Counting the bound states of the well 1/(1 + r)³

In the continuum in three dimensions, H = −∇² + V(r) (ħ = 1, mass ½), with V(r) = −400/(1 + r)³. For E = 0, −20 and −60, limit the number N(ℓ) of levels below E with angular momentum ℓ, and the total Σ(2ℓ + 1)N(ℓ).

Limits and their constants are rounded outwards to the digits shown (lower ones down, upper ones up), before being turned into whole counts. The tables' limits and the percentages come from the printed numbers.

In t = ln r, N(ℓ) counts the levels of −d²/dt² − q below −λ², where λ = ℓ + ½ and q = r²(E − V). At E = 0, q = 400r²/(1 + r)³, which peaks at r ≈ 2.0. As q ≤ 59.26 ≤ 8.5², only ℓ ≤ 7 can count (Hardy). Each nodal interval needs its own share of ∫q₊^p dt, where q₊ = max(q, 0) (Bargmann for p = 1, otherwise Glaser–Martin–Grosse–Thirring):
∫q₊ dt = 200, times 1/2, gives N ≤ 100.0/λ
∫q₊² dt = 8000, times 3/16, gives N ≤ 1500/λ³
∫q₊⁴ dt = 640000000/33 ≈ 1.9394×10⁷, times 945/8192, gives N ≤ 2238000/λ⁷
∫√q₊ dt = 40, times 2/π, gives N ≤ 25.47, as V is monotonic (Calogero–Cohn)
Solvable wells in t, with y ∝ r^b, give both limits. Pöschl and Teller's c + Ay/(1 + y)² has ⌈(√(A + b²/4) − 2√(λ² − c))/b − ½⌉ levels. A negative count means none. Interval arithmetic proves:
(a) Aimed at ℓ = 5, y = r/2.2 allows q ≥ −13.25 + 280y/(1 + y)², so N ≥ ⌈16.240 − 2√(λ² + 13.25)⌉.
(b) Aimed at ℓ = 0, y = (r/2.6)^(5/4) allows q ≥ −0.75 + 220y/(1 + y)², so N ≥ ⌈11.376 − 8√(λ² + 0.75)/5⌉.
(c) Aimed at ℓ = 5, y = (r/2.1)^(5/4) allows q ≤ 7.09 + 212y/(1 + y)², so N ≤ ⌈11.159 − 8√(λ² − 7.09)/5⌉ for λ² > 7.09.
(d) Aimed at ℓ = 0, y = r/2.2 allows q ≤ 240y/(1 + y)², so N ≤ ⌈15.000 − 2λ⌉.
The table has the three integral limits that depend on λ, which are to be rounded down, and the lettered ones, which are to be rounded up. Then come the range that all the limits prove, Calogero and Cohn's included, and the true N from a validated node count.
ℓ | p=1 | p=2 | p=4 | (a) | (b) | (c) | (d) | proved | N
0 | 200 | 12000 | 287000000 | 8.89 | 9.77 | none | 14.00 | 10–14 | 12
1 | 66.7 | 445 | 131000 | 8.36 | 8.60 | none | 12.00 | 9–12 | 10
2 | 40.0 | 96.0 | 3670 | 7.40 | 7.14 | none | 10.00 | 8–10 | 9
3 | 28.6 | 34.99 | 348 | 6.14 | 5.60 | 7.53 | 8.00 | 7–8 | 7
4 | 22.3 | 16.5 | 59.9 | 4.66 | 4.04 | 5.36 | 6.00 | 5–6 | 5
5 | 18.2 | 9.02 | 14.8 | 3.04 | 2.46 | 3.46 | 4.00 | 4 | 4
6 | 15.4 | 5.47 | 4.57 | 1.34 | 0.88 | 1.68 | 2.00 | 2 | 2
7 | 13.4 | 3.56 | 1.68 | −0.44 | −0.71 | −0.05 | 0.00 | 0 | 0
The total, 251, is bracketed by 10 + 27 + 40 + 49 + 45 + 44 + 26 = 241 and 14 + 36 + 50 + 56 + 54 + 44 + 26 = 280. For ℓ ≤ 7, Bargmann alone allows 1580, and all the integrals 710. Numerically, as λ rises from ½, N drops at λ ≈ 0.81144, 1.44352, 2.06542, 2.67927, 3.28649, 3.88811, 4.48491, 5.07748, 5.66631, 6.25179, 6.83426 and 7.41400. These have Σλ ≈ 49.90300 and Σλ³ ≈ 1499.991, which are 50% and 99.999% of their Lieb–Thirring limits, 100.0 and 1500.

At E = −20, q = 400r²/(1 + r)³ − 20r², which peaks at r ≈ 0.84 and vanishes at 1.71. As q ≤ 31.2 ≤ 6.5², only ℓ ≤ 5 can count. The integrals are about 50.391, 1111.6, 768550 and 13.003, so N ≤ 25.20/λ, 208.5/λ³, 88660/λ⁷ and 8.28.
Morse's c + A(2y − y²) has ⌈(√A − √(λ² − c))/|b| − ½⌉ levels.
(a) Aimed at ℓ = 4, y = r/0.84 allows q ≥ −8.93 + 40(2y − y²), so N ≥ ⌈5.824 − √(λ² + 8.93)⌉.
(b) Aimed at ℓ = 0, y = (r/0.9)^(5/4) allows q ≥ −1.05 + 31(2y − y²), so N ≥ ⌈3.954 − 4√(λ² + 1.05)/5⌉.
(c) Aimed at ℓ = 4, y = (r/0.78)³ allows q ≤ 11.03 + 88y/(1 + y)², so N ≤ ⌈8/3 − 2√(λ² − 11.03)/3⌉ for λ² > 11.03.
(d) Aimed at ℓ = 0, y = (r/0.69)² allows q ≤ 0.1 + 140y/(1 + y)², so N ≤ ⌈5.438 − √(λ² − 0.1)⌉.
ℓ | p=1 | p=2 | p=4 | (a) | (b) | (c) | (d) | proved | N
0 | 50.4 | 1670 | 11400000 | 2.79 | 3.04 | none | 5.06 | 4–6 | 4
1 | 16.8 | 61.8 | 5190 | 2.48 | 2.50 | none | 3.98 | 3–4 | 3
2 | 10.1 | 13.4 | 146 | 1.92 | 1.79 | none | 2.96 | 2–3 | 3
3 | 7.20 | 4.87 | 13.8 | 1.22 | 1.03 | 1.94 | 1.96 | 2 | 2
4 | 5.60 | 2.29 | 2.38 | 0.42 | 0.26 | 0.65 | 0.95 | 1 | 1
5 | 4.59 | 1.26 | 0.59 | −0.44 | −0.53 | −0.25 | −0.05 | 0 | 0
The total, 51, is bracketed by 4 + 9 + 10 + 14 + 9 = 46 and 6 + 12 + 15 + 14 + 9 = 56.

At E = −60, q = 400r²/(1 + r)³ − 60r², which peaks at r ≈ 0.50 and vanishes at 0.882. As q ≤ 14.64 ≤ 4.5², only ℓ ≤ 3 can count. The integrals are about 20.589, 209.385, 31502 and 7.9477, so N ≤ 10.30/λ, 39.26/λ³, 3634/λ⁷ and 5.06.
(a) Aimed at ℓ = 2, y = (r/0.5)^(5/4) allows q ≥ −2.39 + 17(2y − y²), so N ≥ ⌈2.798 − 4√(λ² + 2.39)/5⌉.
(b) Aimed at ℓ = 0, y = (r/0.52)^(3/2) allows q ≥ −0.12 + 14(2y − y²), so N ≥ ⌈1.994 − 2√(λ² + 0.12)/3⌉.
(c) Aimed at ℓ = 2, y = (r/0.45)³ allows q ≤ 3.02 + 52y/(1 + y)², so N ≤ ⌈1.956 − 2√(λ² − 3.02)/3⌉ for λ² > 3.02.
(d) Aimed at ℓ = 0, y = r/0.5 allows q ≤ 15(2y − y²), so N ≤ ⌈3.373 − λ⌉.
ℓ | p=1 | p=2 | p=4 | (a) | (b) | (c) | (d) | proved | N
0 | 20.6 | 315 | 466000 | 1.49 | 1.58 | none | 2.88 | 2–3 | 2
1 | 6.87 | 11.7 | 213 | 1.07 | 0.96 | none | 1.88 | 2 | 2
2 | 4.12 | 2.52 | 5.96 | 0.44 | 0.31 | 0.76 | 0.88 | 1 | 1
3 | 2.95 | 0.92 | 0.57 | −0.27 | −0.36 | −0.06 | −0.12 | 0 | 0
The total, 13, is bracketed by 2 + 6 + 5 = 13 and 3 + 6 + 5 = 14.